The ground-state spin of spins 1/2 on a polyhedron of 16 triangles and 4 quadrilaterals

All 14 sites have spin s = 1/2. H = Σ J Sᵢ·Sⱼ over 32 bonds:
J = 1 on the path 1–2–…–14, 1–3, 1–4, 2–4, 2–7, 2–10, 3–6, 3–12, 4–6, 4–7, 5–7, 6–14, 8–10, 8–11, 8–14, 9–11, 10–12, 11–13, 11–14, 12–14
Without diagonalizing, which total spin from 0 to 7 has the least energy E(S)? M is the total Sᶻ.

Bounds are rounded outwards (lower ones down, upper ones up). Differences and the percentage come from the printed bounds.

Lieb–Mattis fails on the loop 1–2–3–1, with its 3 antiferromagnetic bonds. A best collinear state turns 2, 4, 6, 8, 11, 12 down and frustrates 1–3, 2–4, 4–6, 5–7, 8–11, 9–10, 11–12, 13–14, for an energy −8 + 2×2 = −4 and |M| = 1. Others tie with it at |M| = 0.

S(A) sums the spins on the sites A, and a ⊗ b → c gives the sizes of two spins and of their sum. In a coupled state Sᵢ acts as gᵢS(A) (projection theorem), with g = 1 at first. Joining A to B adds the energy K times the product S(A)·S(B), where K = Σ J gᵢgⱼ over the bonds between them:
  Align S(1,5) to 1: g = 1/2.
  Align S(3,7,10) to 3/2: g = 1/3.
  Align S(6,8,12) to 3/2: g = 1/3.
  Align S(9,13) to 1: g = 1/2.
  S(1,5) with S₄, 1 ⊗ 1/2 → 1/2: product (0.75 − 2 − 0.75)/2 = −1, K = 2×1×(1/2) = 1, energy −1; g scales by (2 − 1)/0.75 = 4/3 and −1/3.
  S₂ with S(3,7,10), 1/2 ⊗ 3/2 → 1: product (2 − 0.75 − 3.75)/2 = −1.25, K = 3×1×(1/3) = 1, energy −1.25; g scales by (0.75 − 1.25)/2 = −1/4 and 5/4.
  S(2,3,7,10) with S₁₄, 1 ⊗ 1/2 → 3/2: product (3.75 − 2 − 0.75)/2 = 0.5, K = 0, energy 0; g scales by (2 + 0.5)/3.75 = 2/3 and 1/3.
  S(1,4,5) with S(9,13), 1/2 ⊗ 1 → 1/2: product (0.75 − 0.75 − 2)/2 = −1, K = 0, energy 0; g scales by (0.75 − 1)/0.75 = −1/3 and 4/3.
  S(1,4,5,9,13) with S₁₁, 1/2 ⊗ 1/2 → 0: product (0 − 0.75 − 0.75)/2 = −0.75, K = 2×1×(2/3) = 4/3, energy −1.
  S(2,3,7,10,14) with S(6,8,12), 3/2 ⊗ 3/2 → 0: product (0 − 3.75 − 3.75)/2 = −3.75, K = 6×1×(5/18)×(1/3) + 3×1×(1/3)×(1/3) = 8/9, energy −10/3.
So min E ≤ −2×1 − 1.25 − 10/3 = −79/12, with S = 0. A matrix-product state certifies E(0) ≤ −7.0897. Any sector with a lower bound above that is out.

Split H − (11/6)M into solvable pieces and their symmetry images, whose minima add up to a lower bound. M′ is a piece's own M:
  (1/3) S₁·S₂ − (1/3)M′ is least at 1/2 ⊗ 1/2 → 0: (1/3)×(−3/4) − (1/3)×0 = −1/4; likewise S₁·S₃, S₅·S₆, S₅·S₇, S₈·S₉, S₉·S₁₀, S₁₂·S₁₃ and S₁₃·S₁₄
  (1/12) S₂·S₇ − (1/12)M′ is least at 1/2 ⊗ 1/2 → 0: (1/12)×(−3/4) − (1/12)×0 = −1/16; likewise S₃·S₆, S₈·S₁₄ and S₁₀·S₁₂
  (1/12) S₂·S₁₀ − (1/12)M′ is least at 1/2 ⊗ 1/2 → 0: (1/12)×(−3/4) − (1/12)×0 = −1/16; likewise S₃·S₁₂, S₆·S₁₄ and S₇·S₈
  (1/8) S₂·S(7,10) is least at 1/2 ⊗ 1 → 1/2: (1/8)×(−1) = −1/8 [8 images]
  (1/3) S₄·S(1,5) − (1/2)M′ is least at 1/2 ⊗ 1 → 1/2: (1/3)×(−1) − (1/2)×(1/2) = −7/12; likewise S₁₁·S(9,13)
  (1/6) S(2,4,7)² is least at spin 1/2: (1/6)×(3/4) = 1/8; likewise S(3,4,6)², S(8,11,14)² and S(10,11,12)²
  (1/3) S(1,2,3,4)² − (2/3)M′ is least at spin 0: (1/3)×0 − (2/3)×0 = 0; likewise S(4,5,6,7)², S(8,9,10,11)² and S(11,12,13,14)²
  (1/3) S(2,8)·S(7,10) − (1/3)M′ is least at 1 ⊗ 1 → 0: (1/3)×(−2) − (1/3)×0 = −2/3; likewise S(2,12)·S(3,10), S(3,14)·S(6,12) and S(6,8)·S(7,14)
Bonds in several pieces get their full J: 2/3 + 1/3 = 1 on 1–2, 1–4, 2–3, 2–4; 2×1/3 + 2×1/8 + 1/12 = 1 on 2–7, 2–10 (and bonds equivalent by symmetry). The pieces' fields total 2/3 + 1/2 + 2×1/3 = 11/6 on 1, 5, 9, 13; 2/3 + 3×1/3 + 2×1/12 = 11/6 on 2, 3, 6, 7, 8, 10, 12, 14; 2×2/3 + 1/2 = 11/6 on 4, 11. Subtract the squares' s(s+1) terms, 11/2. The sum is −8×1/4 − 4×1/16 − 4×1/16 − 8×1/8 − 2×7/12 + 4×1/8 − 4×2/3 − 11/2 = −37/3, so at M = S, E(S) ≥ −37/3 + (11/6)S. That reaches −7.0897 at S ≈ 2.86, and excludes S ≥ 3.

A moment bound minimizes ⟨H⟩ requiring only ⟨O†O⟩ ≥ 0 for spin polynomials O of a given degree (at degree 3, scalars and vectors on connected sites), and that S² acts as S(S+1) in the moments used. Optimality adds two facts about a sector's lowest state: ⟨[H, Sᵢ·Sⱼ×Sₖ]⟩ = 0, and ⟨[O, [H, O]]⟩ ≥ 0 for O = Σ c Sᵢ·Sⱼ. Certified bounds on E(S) (costs are for S = 0), with a dash where one wasn't run:
S | multiplets | degree 1 (17 moments, <0.1 s) ≥ | degree 2 (431, 0.7 s) ≥ | + optimality (431, 1 s) ≥ | + degree 3 (2835, 20 s) ≥ | trial ≤
0 | 429 | −12.0001 | −7.3220 | −7.2589 | −7.1234 | −7.0897
1 | 1001 | −12.0001 | −7.2175 | −7.1542 | −7.0637 | −7.0296
2 | 1001 | −11.8070 | −6.3382 | – | – | –
The spins not listed are already excluded.

Degree 1 removes none; degree 2 removes S = 2; optimality removes none; degree 3 removes S = 1. E(0) is enclosed to 0.0337 (0.48% of 7.0897). So the ground state has S = 0. The lowest level of another spin lies between −7.0637 + 7.0897 = 0.026 and −7.0296 + 7.1234 = 0.0938 higher. In H − hM, no higher spin crosses before h = 0.026.

Uncertified, symmetrized ⟨Sᵢ·Sⱼ⟩ at S = 0 in the last relaxation (trial state in brackets), for one bond of each symmetry class: −0.10 (−0.09) on 1–2, −0.45 (−0.46) on 1–4, −0.32 (−0.33) on 2–3, −0.02 (−0.02) on 2–4, −0.37 (−0.37) on 2–7, −0.40 (−0.40) on 2–10.